The transverse-field Ising model on a 10-site fragment of the face-centred cubic lattice, at Γ = 1

With Pauli matrices on 10 sites, H = C − Γ Σ Xᵢ and C = Σ J ZᵢZⱼ over 19 bonds:
J = 1 on 1–3, 1–4, 2–3, 2–4, 2–5, 2–6, 3–4, 3–6, 4–6, 5–6, 5–7, 5–8, 5–9, 6–9, 7–8, 7–9, 7–10, 8–9, 8–10
Bound the lowest energy E₀.

Bounds are rounded outwards (lower ones down, upper ones up), and the values g(b) are rounded down before they are summed. Errors come from the printed bounds.

C is least, −11, in 2 configurations, such as {1,2,6,7,8} down, which frustrates 2–6, 3–4, 5–9, 7–8. So −11 − 10×1 = −21 ≤ E₀ ≤ −11. Give each site half of its bonds' energy, of size at most ½Σ|J|. Xᵢ anticommutes with that, so E₀ ≥ −2×√(1² + 1²) − 6×√(1² + 2²) − 2×√(1² + 2.5²) ≥ −21.630. That ignores frustration. Sharing out only 0.35C, and bounding the rest by C's minimum, E₀ ≥ −0.65×11 − 2×√(1² + 0.35²) − 6×√(1² + 0.7²) − 2×√(1² + 0.875²) ≥ −19.251.

No off-diagonal element is positive, so E₀ ≥ min Hψ/ψ over configurations, for any ψ > 0 (Barta). Take ψ = r^(C/2) with r = 0.728. If flipping site i raises C by 2bᵢ, then Hψ/ψ = Σ g(bᵢ) with g(b) = −b/2 − 0.728ᵇ, which is at least −2.705 at b = 5, −2.281 at 4, −1.886 at 3, −1.53 at 2, −1.228 at 1, −1 at 0, −0.874 at −1, −0.887 at −2, −1.092 at −3, −1.561 at −4, −2.391 at −5. The worst configuration at each value of C:
C | configurations | down spins of the worst | Hψ/ψ
−11 | 2 | {1,2,6,7,8} | 2g(3) + 8g(2) ≥ −16.012
−7 | 44 | {1,6,7,8} | g(5) + 5g(2) + g(1) + 2g(0) + g(−2) ≥ −14.47
−5 | 98 | {1,2,7,8} | g(4) + 4g(2) + g(1) + 3g(0) + g(−3) ≥ −13.721
−3 | 254 | {3,4,5} | g(5) + 4g(2) + g(1) + 4g(−2) ≥ −13.601
−1 | 196 | {2,7,8} | g(4) + 3g(2) + g(1) + g(0) + 3g(−2) + g(−3) ≥ −12.852
1 | 136 | {1,2,6} | g(3) + 4g(2) + g(−1) + 2g(−2) + 2g(−4) ≥ −13.776
3 | 126 | {1,7,8} | 4g(2) + g(0) + g(−1) + 2g(−2) + g(−4) + g(−5) ≥ −13.72
5 | 62 | {1,6} | g(5) + g(2) + 2g(0) + 3g(−2) + g(−3) + 2g(−4) ≥ −13.11
7 | 56 | {3,4} | 3g(2) + g(0) + g(−1) + g(−2) + 3g(−4) + g(−5) ≥ −14.425
9 | 12 | {5} | g(5) + 6g(−2) + g(−3) + 2g(−4) ≥ −12.241
11 | 30 | {2…9} | 2g(2) + 4g(−2) + 2g(−4) + 2g(−5) ≥ −14.512
13 | 2 | {1,2,3,4,6} | 2g(−1) + 4g(−2) + 4g(−4) ≥ −11.54
15 | 4 | {1} | g(2) + 3g(−2) + 4g(−4) + 2g(−5) ≥ −15.217
19 | 2 | {} | 2g(−2) + 6g(−4) + 2g(−5) ≥ −15.922
So Barta's bound is E₀ ≥ −16.012.

The eigenvector certifies −13.54976 ≤ E₀ ≤ −13.54975. It has mean X ≈ 0.57, and weight ≈ 0.43 on the 2 minima of C. Optimized Barta and Rayleigh bounds, with sizes counted after symmetry, and errors from that upper end relative to the 2.54975 that it gains below −11:
  log ψ ∝ C (1 parameter): −16.005 (96.3%) and −12.976 (23%)
  a weight per bond (7 parameters): −14.266 (28%) and −13.272 (11%)
  + ZᵢZⱼ at distance 2 (12 parameters, 0.1 s): −13.875 (13%) and −13.480 (2.7%)
  + all ZᵢZⱼ (17 parameters): −13.769 (8.6%) and −13.522 (1.1%)
  + any function of each bᵢ (24 parameters, 0.1 s): −13.674 (4.9%) and −13.533 (0.66%)
Minimizing ⟨H⟩ subject only to ⟨O†O⟩ ≥ 0 needs no enumeration. It gives −13.963 (16%; 55 moments) with O spanned by 1 and single Paulis, −13.963 (16%; 125 moments) with bond ZZ too and −13.589 (1.5%; 722 moments, 0.6 s) with all bond strings.

The two simple lower bounds at other fields, each retuned, with wC shared out among the sites and the rest bounded by C's minimum:
Γ | w | anticommutation ≥ | r | Barta ≥ | E₀ ≤
0.25 | 0.1 | −13.07 | 0.54 | −11.67 | −11.14
3 | 1 | −35.77 | 0.8675 | −32.98 | −31.24
10 | 1 | −101.91 | 0.9534 | −101.06 | −100.43